Proving Temple's hypothesis for ¹A₁, ³B₂ and ³A₁ in two electrons on charges 3/2, 3/2 and 1 (equilateral triangle, R = 1.25 bohr)

Two electrons move in the continuum around fixed point charges: X(1), X(2) and X(3) form an equilateral triangle of side R, where R = 1.25. In atomic units Ĥ = h₁ + h₂ + 1/r₁₂, with h = −∇²/2 − (3/2)/r_X(1) − (3/2)/r_X(2) − 1/r_X(3). Energies omit the Coulomb energy among the centres, 2·(3/2)/1.25 + (9/4)/1.25 = 4.2. The point group is C2v, with X(1) at (0, 0.63, −0.27), X(2) at (0, −0.63, −0.27) and X(3) at (0, 0, 0.81). In each of the sectors ¹A₁ (totally symmetric), ³B₂ (transforming like y) and ³A₁, the levels are E₀ ≤ E₁ ≤ …, with each multiplet counted once. How much repulsion must a bound on E₁ keep for Temple's inequality to bound E₀?

Bounds are rounded outwards (lower ones and ρ down, upper ones up). Gaps and widths come from the printed numbers, and the gaps are rounded up.

For a normalized ψ of K symmetrized correlated Gaussians, λ = ⟨Ĥ⟩ is an upper bound and r = (Ĥ − λ)ψ is the residual. If λ < ρ ≤ E₁, then (Ĥ − E₀)(Ĥ − ρ) ≥ 0, which gives Temple's E₀ ≥ λ − ‖r‖²/(ρ − λ). Even with half its kinetic energy, h is certified to stay above −4.7. So with T the electrons' kinetic energy and any s > 0, Ĥ + c ≥ (T + s)/2 for c = 9.4 + s/2. Dividing the product by Ĥ + c discounts the residual's short wavelengths, and gives the weighted bound E₀ ≥ λ − μ(ρ + c)/(ρ − λ) for a certified μ ≥ 2⟨r|(T + s)⁻¹|r⟩. Both norms are rounded up far enough to cover the rounding of λ.

The states of h below −0.37 are counted by the eigenvalues above 1 of its Birman–Schwinger kernel. Expanding that in 1518 Sturmians, with a bound on the rest, shows that eigenvalue number 31 is at most 0.951, so there are only 30: 13×a₁ + 7×b₂ + 7×b₁ + 3×a₂. Gaussian orbitals |i⟩ approximate those, and 4×a₁ + 2×b₂ + a₂ + 2×b₁ more, marked °, allow for correlation. Bounds on their residuals prove h ≥ Σ eᵢ|i⟩⟨i| − 0.37(1 − P), where P projects on all 39. These are the main ones used below, with their radius about the centre of charge, their mean inverse distance from each kind of centre (which shows where they sit) and their e:

orbital | √⟨r²⟩ | ⟨1/r_X(1)⟩ | ⟨1/r_X(3)⟩ | e
1a₁ | 0.956 | 1.31 | 1.02 | −3.464
1b₂ | 1.34 | 1.18 | 0.71 | −2.166
2a₁ | 1.51 | 0.77 | 1.16 | −1.897
3a₁ | 2.5 | 0.54 | 0.48 | −1.267
2b₂ | 2.8 | 0.49 | 0.47 | −0.954
4a₁ | 2.7 | 0.50 | 0.49 | −0.952
3b₂ | 3.2 | 0.44 | 0.37 | −0.879
5a₁ | 2.9 | 0.41 | 0.42 | −0.854
6a₁ | 3.6 | 0.37 | 0.44 | −0.834
7a₁ | 4.9 | 0.29 | 0.27 | −0.650
4b₂ | 5.5 | 0.27 | 0.26 | −0.526
12a₁ | 6.4 | 0.22 | 0.25 | −0.475
13a₁ | 8.1 | 0.18 | 0.17 | −0.394
16a₁° | 2.9 | 0.95 | 0.77 | −0.099
9b₂° | 2.8 | 1.18 | 0.62 | −0.089
17a₁° | 3.4 | 0.88 | 0.63 | 0.031

Without repulsion a configuration has its bare energy, the sum of its e. A state with an electron outside P is only known to lie above −3.464 − 0.37 = −3.834, a ceiling on every bound from these orbitals. Bazley's projection restores part of the repulsion: by Cauchy–Schwarz, 1/r₁₂ is at least the operator that is (Q r₁₂ Q)⁻¹ on a set Q of configurations and 0 elsewhere, so that replacement lowers every level. A bound is set either by an eigenvalue of the matrix inside Q or by something left outside. Q starts from the lowest two configurations. Each later step adds the lowest one outside if that holds the bound down, and otherwise the one that gains most at that step. The first few give a certificate: with their bare energies D on a diagonal and a rounded matrix M ≥ Q r₁₂ Q, completing squares in D + M⁻¹ − x leaves as many negative ones as there are eigenvalues below x. That is done with the exact M⁻¹ and shown rounded, without terms under 0.0005, and rounding M and x can leave it a little below the table's row for the same configurations. The conclusions use each table's last row, and not these short certificates. Each table also shows how far below λ the two bounds on E₀ fall with that ρ, rounded up.

¹A₁ has 17·18/2 (a₁⊗a₁) + 9·10/2 (b₂⊗b₂) + 9·10/2 (b₁⊗b₁) + 4·5/2 (a₂⊗a₂) = 253 configurations. With K = 256 (87 s), λ = −5.95698805, ‖r‖² = 0.0263, s = 2, c = 10.4 and μ = 1.26×10⁻⁶.

added to Q | its bare energy | ρ set by | ρ | ρ − λ | Temple gap | weighted gap
nothing |  | 1a₁ 2a₁ | −5.361 | 0.59598805 | 0.0442 | 0.00001066
(1a₁)² | −3.464 − 3.464 = −6.928 | 1a₁ 2a₁ | −5.361 | 0.59598805 | 0.0442 | 0.00001066
1a₁ 2a₁ | −3.464 − 1.897 = −5.361 | 1a₁ 3a₁ | −4.731 | 1.22598805 | 0.0215 | 0.00000583
1a₁ 3a₁ | −3.464 − 1.267 = −4.731 | Q's matrix | −4.685 | 1.27198805 | 0.0207 | 0.00000567
1a₁ 6a₁ | −3.464 − 0.834 = −4.298 | Q's matrix | −4.671 | 1.28598805 | 0.0205 | 0.00000562
1a₁ 16a₁° | −3.464 − 0.099 = −3.563 | Q's matrix | −4.664 | 1.29298805 | 0.0204 | 0.00000559
1a₁ 12a₁ | −3.464 − 0.475 = −3.939 | Q's matrix | −4.658 | 1.29898805 | 0.0203 | 0.00000557
all 253 |  | Q's matrix | −4.607 | 1.34998805 | 0.0195 | 0.00000541

Dropping the repulsion already gives ρ > λ. For the first three, with x = −4.686:

rows of M | rows of M⁻¹, to four decimals | diagonal of D + M⁻¹ − x
1.232  −0.053  −0.317 | 0.8403  0.0266  0.1068 | −1.4017
−0.053  1.483  0.047 | 0.0266  0.6756  −0.0094 | 0.0006
−0.317  0.047  2.483 | 0.1068  −0.0094  0.4165 | 0.3715

The quadratic form is about −1.402(v₁ − 0.019v₂ − 0.076v₃)² + 0.380(v₃ − 0.019v₂)² + 0.0009v₂². Outside Q nothing is below 1a₁ 4a₁ at −4.416, so E₁ ≥ −4.686, against the table's −4.685.

³B₂ has 17·9 (a₁⊗b₂) + 9·4 (b₁⊗a₂) = 189 configurations. With K = 256 (82 s), λ = −4.9929504, ‖r‖² = 0.0283, s = 2, c = 10.4 and μ = 2.17×10⁻⁶.

added to Q | its bare energy | ρ set by | ρ | ρ − λ | Temple gap | weighted gap
nothing |  | 1a₁ 2b₂ | −4.418 | 0.5749504 | 0.0493 | 0.0000226
1a₁ 1b₂ | −3.464 − 2.166 = −5.630 | 1a₁ 2b₂ | −4.418 | 0.5749504 | 0.0493 | 0.0000226
1a₁ 2b₂ | −3.464 − 0.954 = −4.418 | 1a₁ 3b₂ | −4.343 | 0.6499504 | 0.0436 | 0.0000203
1a₁ 3b₂ | −3.464 − 0.879 = −4.343 | Q's matrix | −4.069 | 0.9239504 | 0.0307 | 0.0000149
1a₁ 9b₂° | −3.464 − 0.089 = −3.553 | Q's matrix | −4.065 | 0.9279504 | 0.0305 | 0.0000149
1a₁ 4b₂ | −3.464 − 0.526 = −3.990 | 1b₂ 2a₁ | −4.063 | 0.9299504 | 0.0305 | 0.0000148
1b₂ 2a₁ | −2.166 − 1.897 = −4.063 | Q's matrix | −4.061 | 0.9319504 | 0.0304 | 0.0000148
all 189 |  | Q's matrix | −4.049 | 0.9439504 | 0.0300 | 0.0000146

Dropping the repulsion already gives ρ > λ. For the first three, with x = −4.07:

rows of M | rows of M⁻¹, to four decimals | diagonal of D + M⁻¹ − x
1.746  −0.205  0.220 | 0.5821  0.0388  −0.0380 | −0.9779
−0.205  2.820  −0.259 | 0.0388  0.3599  0.0272 | 0.0119
0.220  −0.259  3.108 | −0.0380  0.0272  0.3267 | 0.0537

The quadratic form is about −0.978(v₁ − 0.040v₂ + 0.039v₃)² + 0.0552(v₃ + 0.466v₂)² + 0.0015v₂². Outside Q nothing is below 1b₂ 2a₁ at −4.063, so E₁ ≥ −4.07, against the table's −4.069.

³A₁ has 17·16/2 (a₁⊗a₁) + 9·8/2 (b₂⊗b₂) + 9·8/2 (b₁⊗b₁) + 4·3/2 (a₂⊗a₂) = 214 configurations. With K = 256 (79 s), λ = −4.7548576, ‖r‖² = 0.0313, s = 2, c = 10.4 and μ = 6.01×10⁻⁶.

added to Q | its bare energy | ρ set by | ρ | ρ − λ | Temple gap | weighted gap
nothing |  | 1a₁ 3a₁ | −4.731 | 0.0238576 | 1.32 | 0.0014281
1a₁ 2a₁ | −3.464 − 1.897 = −5.361 | 1a₁ 3a₁ | −4.731 | 0.0238576 | 1.32 | 0.0014281
1a₁ 3a₁ | −3.464 − 1.267 = −4.731 | 1a₁ 4a₁ | −4.416 | 0.3388576 | 0.0924 | 0.0001062
1a₁ 4a₁ | −3.464 − 0.952 = −4.416 | Q's matrix | −4.337 | 0.4178576 | 0.0750 | 0.0000873
1a₁ 7a₁ | −3.464 − 0.650 = −4.114 | Q's matrix | −4.330 | 0.4248576 | 0.0737 | 0.0000859
1a₁ 17a₁° | −3.464 + 0.031 = −3.433 | Q's matrix | −4.325 | 0.4298576 | 0.0729 | 0.0000850
1a₁ 13a₁ | −3.464 − 0.394 = −3.858 | Q's matrix | −4.321 | 0.4338576 | 0.0722 | 0.0000843
all 214 |  | Q's matrix | −4.308 | 0.4468576 | 0.0701 | 0.0000820

Dropping the repulsion already gives ρ > λ. For the first three, with x = −4.338:

rows of M | rows of M⁻¹, to four decimals | diagonal of D + M⁻¹ − x
1.834  −0.031  −0.094 | 0.5464  0.0064  0.0196 | −0.4766
−0.031  2.539  0.029 | 0.0064  0.3940  −0.0041 | 0.0010
−0.094  0.029  2.608 | 0.0196  −0.0041  0.3842 | 0.3062

The quadratic form is about −0.477(v₁ − 0.014v₂ − 0.041v₃)² + 0.307(v₃ − 0.013v₂)² + 0.0010v₂². Outside Q nothing is below 1a₁ 5a₁ at −4.318, so E₁ ≥ −4.338, against the table's −4.337.

Below, E₀ is enclosed by λ and the smallest gap. Separate Ritz calculations bound E₁ from above. The width of E₀'s enclosure is given relative to the ionization energy (the ion's ground energy, from a separate trial function, less this level's upper bound: −3.463 + 5.956 = 2.493 for ¹A₁, −3.463 + 4.992 = 1.529 for ³B₂, −3.463 + 4.754 = 1.291 for ³A₁).

sector | leading configurations of E₀ → E₁ (uncertified) | E₀ | width | E₁ | E₁ − E₀
¹A₁ | (1a₁)² (97%) → 1a₁ 2a₁ (92%) | [−5.95699346, −5.95698805] | 0.00022% | [−4.607, −4.568] | [1.349, 1.389]
³B₂ | 1a₁ 1b₂ (98%) → 1a₁ 2b₂ (72%) | [−4.9929650, −4.9929504] | 0.00095% | [−4.049, −4.037] | [0.943, 0.956]
³A₁ | 1a₁ 2a₁ (98%) → 1a₁ 3a₁ (96%) | [−4.7549396, −4.7548576] | 0.0064% | [−4.308, −4.301] | [0.446, 0.454]

The second Ritz value of ψ's Gaussians, −4.565 in ¹A₁ and −4.023 in ³B₂, is above E₁ and would be a false ρ. The lowest triplet is ³B₂, as the same methods give ³A₁ ≥ −4.7549396, ³B₁ ≥ −4.474 and ³A₂ ≥ −3.971.